Completing the square for a well with exponential walls

(a) A particle on the line has H = −d²/dx² + V with V = 2e^(−2x) − 4e^(−x) + (1/4)e^(2x) (ħ²/2m = 1). E₀ is its lowest energy. Bound E₀ from below by factorizing H, and from above by a trial state.
(b) As in (a), with V = 2e^(−2x) − 4e^(−x) + 2e^(2x).
(c) As in (a), with V = 2e^(−2x) − 4e^(−x) + 9e^(2x).

Bounds are rounded outwards (lower ones down, upper ones up). Gaps, and the percentages by which bounds miss, come from the rounded numbers as printed.

(a) Put y = e^(−x) > 0, so that y′ = −y and V = 2y² − 4y + 1/(4y²).

For real W(x), integrating ‖ψ′ + Wψ‖² by parts gives H = A†A + U, with A = d/dx + W and U = V + W′ − W². As A†A ≥ 0, E₀ ≥ inf U, and a number lies under U if the difference can be written with no negative term.

With W = ay, U = (2 − a²)y² − (a + 4)y + 1/(4y²), and inf U is largest near a = −0.456. For W = −y/2,
  W′ = y/2 and W² = y²/4
  U = 7y²/4 − 7y/2 + 1/(4y²)
  y²(U + 7/4) = 7y⁴/4 − 7y³/2 + 7y²/4 + 1/4 = (7/4)y²(y − 1)² + 1/4 ≥ 0
so E₀ ≥ −7/4 = −1.75.

With W = by + a, U = (2 − b²)y² − (2ab + b + 4)y − a² + 1/(4y²), and inf U is largest near a = 1.20 and b = −1.41. For W = 6/5 − 7y/5,
  W′ = 7y/5 and W² = 49y²/25 − 84y/25 + 36/25
  U = y²/25 + 19y/25 − 36/25 + 1/(4y²)
  y²(U + 9/20) = y⁴/25 + 19y³/25 − 99y²/100 + 1/4 = (y − 5/6)²(y²/25 + 62y/75 + 9/25) + 7y/270 ≥ 0
so E₀ ≥ −9/20 = −0.45.

Upper bound. The mean energy of any trial state is at least E₀. Take ψ = φ = y² e^(−2y), so that ψ′/φ = 2y − 2. Averaging over the normalized φ², ⟨yⁿ⁺¹⟩/⟨yⁿ⟩ = (n + 4)/4, so ⟨1/y²⟩ = 8/3, ⟨y⟩ = 1 and ⟨y²⟩ = 5/4. Then
  kinetic = ⟨4y² − 8y + 4⟩ = 5 − 8 + 4 = 1
  potential = ⟨2y² − 4y + 1/(4y²)⟩ = 5/2 − 4 + 2/3 = −5/6
and E₀ ≤ 1 − 5/6 = 1/6 < 0.17.

So −0.45 ≤ E₀ ≤ 0.17, a gap of 34% of the zero-point energy (1.84). Numerically (uncertified) E₀ ≈ 0.066. On the same scale the lower bounds −1.75 and −0.45 miss it by 99% and 28%, and the upper by 5.7%. In the numerical state, and for the last W, ⟨A†A⟩ makes up 29% of E₀ + 9/20 and ⟨U + 9/20⟩ the other 71%.

(b) Put y = e^(−x) > 0, so that y′ = −y and V = 2y² − 4y + 2/y².

With W = a/y, U = 2y² − 4y + a/y + (2 − a²)/y², and inf U is largest near a = 0.690. For W = 1/y,
  W′ = 1/y and W² = 1/y²
  U = 2y² − 4y + 1/y + 1/y²
  y²(U + 37/72) = 2y⁴ − 4y³ + 37y²/72 + y + 1 = (y − 4/3)²(2y² + 4y/3 + 37/72) + 7/81 ≥ 0
so E₀ ≥ −37/72 > −0.52.

With W = by + a/y, U = (2 − b²)y² − (b + 4)y − 2ab + a/y + (2 − a²)/y², and inf U is largest near a = 1.41 and b = −0.905. For W = 7/(5y) − y,
  W′ = y + 7/(5y) and W² = y² − 14/5 + 49/(25y²)
  U = y² − 3y + 14/5 + 7/(5y) + 1/(25y²)
  y²(U − 11/8) = y⁴ − 3y³ + 57y²/40 + 7y/5 + 1/25 = y(y − 7/4)²(y + 1/2) + (9/80)(y − 7/12)² + 11/6400 ≥ 0
so E₀ ≥ 11/8 > 1.37.

Upper bound. Take ψ = φ = y^(7/2) e^(−5y/2), so that ψ′/φ = 5y/2 − 7/2. Averaging over the normalized φ², ⟨yⁿ⁺¹⟩/⟨yⁿ⟩ = (n + 7)/5, so ⟨1/y²⟩ = 5/6, ⟨y⟩ = 7/5 and ⟨y²⟩ = 56/25. Then
  kinetic = ⟨25y²/4 − 35y/2 + 49/4⟩ = 14 − 49/2 + 49/4 = 7/4
  potential = ⟨2y² − 4y + 2/y²⟩ = 112/25 − 28/5 + 5/3 = 41/75
and E₀ ≤ 7/4 + 41/75 = 689/300 < 2.30.

So 1.37 ≤ E₀ ≤ 2.30, a gap of 33% of the zero-point energy (2.86). Numerically (uncertified) E₀ ≈ 2.194. On the same scale the lower bounds −0.52 and 1.37 miss it by 95% and 29%, and the upper by 3.7%. In the numerical state, and for the last W, ⟨A†A⟩ makes up 10% of E₀ − 11/8 and ⟨U − 11/8⟩ the other 90%.

(c) Put y = e^(−x) > 0, so that y′ = −y and V = 2y² − 4y + 9/y².

With W = ay, U = (2 − a²)y² − (a + 4)y + 9/y², and inf U is largest near a = −0.280. For W = −y/2,
  W′ = y/2 and W² = y²/4
  U = 7y²/4 − 7y/2 + 9/y²
  y²(U − 17/8) = 7y⁴/4 − 7y³/2 − 17y²/8 + 9 = (7/4)(y² − y − 31/20)² + (31/20)(y − 7/4)² + 39/800 ≥ 0
so E₀ ≥ 17/8 > 2.12.

With W = by + a/y, U = (2 − b²)y² − (b + 4)y − 2ab + a/y + (9 − a²)/y², and inf U is largest near a = 3.00 and b = −1.02. For W = 3/y − y,
  W′ = y + 3/y and W² = y² − 6 + 9/y²
  U = y² − 3y + 6 + 3/y
  y(U − 219/40) = y³ − 3y² + 21y/40 + 3 = y(y − 15/8)² + (3/4)(y − 2)² + 3y/320 ≥ 0
so E₀ ≥ 219/40 > 5.47.

Upper bound. Take ψ = φ = y^(9/2) e^(−5y/2), so that ψ′/φ = 5y/2 − 9/2. Averaging over the normalized φ², ⟨yⁿ⁺¹⟩/⟨yⁿ⟩ = (n + 9)/5, so ⟨1/y²⟩ = 25/56, ⟨y⟩ = 9/5 and ⟨y²⟩ = 18/5. Then
  kinetic = ⟨25y²/4 − 45y/2 + 81/4⟩ = 45/2 − 81/2 + 81/4 = 9/4
  potential = ⟨2y² − 4y + 9/y²⟩ = 36/5 − 36/5 + 225/56 = 225/56
and E₀ ≤ 9/4 + 225/56 = 351/56 < 6.27.

So 5.47 ≤ E₀ ≤ 6.27, a gap of 20% of the zero-point energy (4.10). Numerically (uncertified) E₀ ≈ 6.154. On the same scale the lower bounds 2.12 and 5.47 miss it by 98% and 17%, and the upper by 2.8%. In the numerical state, and for the last W, ⟨A†A⟩ makes up 8% of E₀ − 219/40 and ⟨U − 219/40⟩ the other 92%.